Quantum free energy of scalar vibrations on a three-dimensional net with coordination 6 and 8 at T = 1/4

The infinite net has sites A and B in each cell (r₁,r₂,r₃). The bonds are A–A(1,−1,0), A–B, A–B(0,1,0), A–B(0,0,−1), A–B(−1,0,−1), B–B(1,0,0), B–B(0,1,0) and their translates, where a bare letter means cell 0. Each site has one displacement u, with mass 1 and a pinning energy (1/2)u². Bonds have energy ½κ(u − u′)², with κ = 1 on every bond. With ħ and Boltzmann's constant 1, bound W, the excess of the quantum over the classical free energy per mode.

Bounds are rounded outwards (lower ones down, upper ones up), and the gaps between them come from the printed numbers. The factor by which the site weights grow is rounded up to a multiple of 1/2.

W is the mean of g = T ln(sinh y/y), y = 2√x, over the eigenvalues x = ω² of D, the matrix of force constants. As a sum of T ln(1 + x/ν²) over Matsubara frequencies ν, g(x) has derivatives of alternating sign. The absolute entries of D map the site weights (2, 3) to (30, 47), at most 16 times as much, so x ≤ 16, and pinning gives x ≥ 1.

Summing the squares in a row of Dᵏ gives the diagonal of D²ᵏ.
At A, D²: 7² + 6×1² = 55; D⁴: 55² + 4×15² + 2×14² + 4×2² + 26×1² = 4359; D⁶: 473² + 4×182² + 2×160² + 4×43² + 4×22² + 6×21² + 8×20² + 4×19² + 4×17² + 8×3² + 26×2² + 38×1² = 425417.
At B, D²: 9² + 8×1² = 89; D⁴: 89² + 4×17² + 4×15² + 8×2² + 24×1² = 10033; D⁶: 929² + 4×236² + 4×182² + 2×50² + 2×46² + 4×43² + 4×25² + 4×22² + 4×21² + 12×20² + 4×4² + 12×3² + 24×2² + 32×1² = 1246249.

For k = 0, 1, …, the moments mₖ = ⟨xᵏ⟩ begin 1, 8, 72, 701, 7196, 76583, 835833, 9290478. The means of (16 − x)xᵏ begin 8, 56, 451, 4020, 38553, 389495. Those of (x − 1)xᵏ begin 7, 64, 629, 6495, 69387, 759250, and with both factors 48, 395, 3569, 34533.

A Gauss, Radau or Lobatto rule replaces the spectrum by a few weighted nodes with the same moments up to order K, fixing none, one or both ends of x's range as nodes. The others are the roots of a polynomial that is orthogonal under the weight which vanishes at those ends. The rule integrates a Hermite interpolant of g, whose remainder has one sign, so rules with a node at 1 give lower bounds and the others upper bounds.
K = 1: Lobatto gives (8/15) g(1) + (7/15) g(16) ≈ 0.079 + 0.610, so W ≥ 0.689.
   Gauss gives g(8), so W ≤ 0.808.
K = 2: Radau gives (8/57) g(1) + (49/57) g(64/7) ≈ 0.0209 + 0.7639, so W ≥ 0.784.
   Radau gives (8/9) g(7) + (1/9) g(16) ≈ 0.652 + 0.145, so W ≤ 0.797.
K = 3: Lobatto gives (472/5205) g(1) + 0.85445 g(395/48) + (307/5595) g(16) ≈ 0.0135 + 0.7043 + 0.0717, so W ≥ 0.7895.
   Gauss, from the roots of 8x² − 125x + 424, gives 0.46693 g(4.9779) + 0.533073 g(10.6471) ≈ 0.26537 + 0.52735, so W ≤ 0.7928.
K = 4: Radau, from the roots of 307x² − 5209x + 20039, gives 0.031116 g(1) + 0.53290 g(5.8953) + 0.435985 g(11.0721) ≈ 0.004630 + 0.344069 + 0.443227, so W ≥ 0.79192.
   Radau, from the roots of 472x² − 6904x + 21719, gives 0.39043 g(4.5798) + 0.594889 g(10.0473) + 0.01468 g(16) ≈ 0.20818 + 0.56508 + 0.01918, so W ≤ 0.79244.
K = 5: Lobatto, from the roots of 15287x² − 247829x + 902774, gives 0.023694 g(1) + 0.482002 g(5.52708) + 0.4885159 g(10.68467) + 0.0057882 g(16) ≈ 0.0035258 + 0.2965206 + 0.4844589 + 0.0075643, so W ≥ 0.79206.
   Gauss, from the roots of 471x³ − 10388x² + 68819x − 132787, gives 0.1740 g(3.426) + 0.48157 g(7.1994) + 0.34444 g(11.430) ≈ 0.07392 + 0.36034 + 0.35798, so W ≤ 0.79224.
K = 6: Radau, from the roots of 73885x³ − 1806172x² + 13792369x − 32358929, gives 0.01334933 g(1) + 0.30157290 g(4.5687696) + 0.40106934 g(8.2317160) + 0.28400843 g(11.645234) ≈ 0.00198645 + 0.16049907 + 0.33067079 + 0.29900967, so W ≥ 0.792165.
   Radau, from the roots of 238205x³ − 4982108x² + 30832721x − 54660721, gives 0.12858 g(3.0798) + 0.475113 g(6.67787) + 0.39435507 g(11.157586) + 0.0019504 g(16) ≈ 0.0501543 + 0.3364499 + 0.4030544 + 0.0025489, so W ≤ 0.792208.

Gaps are relative to the last row's midpoint, W ≈ 0.792, and K = 9 is skipped.
K | W ≥ | W ≤ | gap/W
6 | 0.792165 | 0.792208 | 0.0054%
7 | 0.792177 | 0.792192 | 0.0019%
8 | 0.7921857 | 0.7921897 | 0.00051%
10 | 0.79218743 | 0.79218782 | 4.9×10⁻⁵%
These rules and 16 exact moments took 0.05 s. The Wigner–Kirkwood series begins 4/3 − 8/5 + 11216/2835 − 8224/675 ≈ −8.494, with growing terms. At K = 8, knowing only x ≤ 32 gives W ≤ 0.7921907, and having no ceiling W ≤ 0.7921917, which multiply the gap by 1.3 and 1.5. A floor of 0 in place of 1 gives W ≥ 0.7921832, which multiplies it by 1.6.

Doubling the mass of every B changes the moments to 1, 23/4, 305/8, 4445/16, 69005/32, …, and K = 10 then gives 0.61949311 ≤ W′ ≤ 0.61949336. The reduced isotopic partition-function ratio r per B has ln r = 2(W − W′)/T, so 1.3815525 ≤ ln r ≤ 1.3815577, where Bigeleisen and Mayer's first-order formula gives 3.00.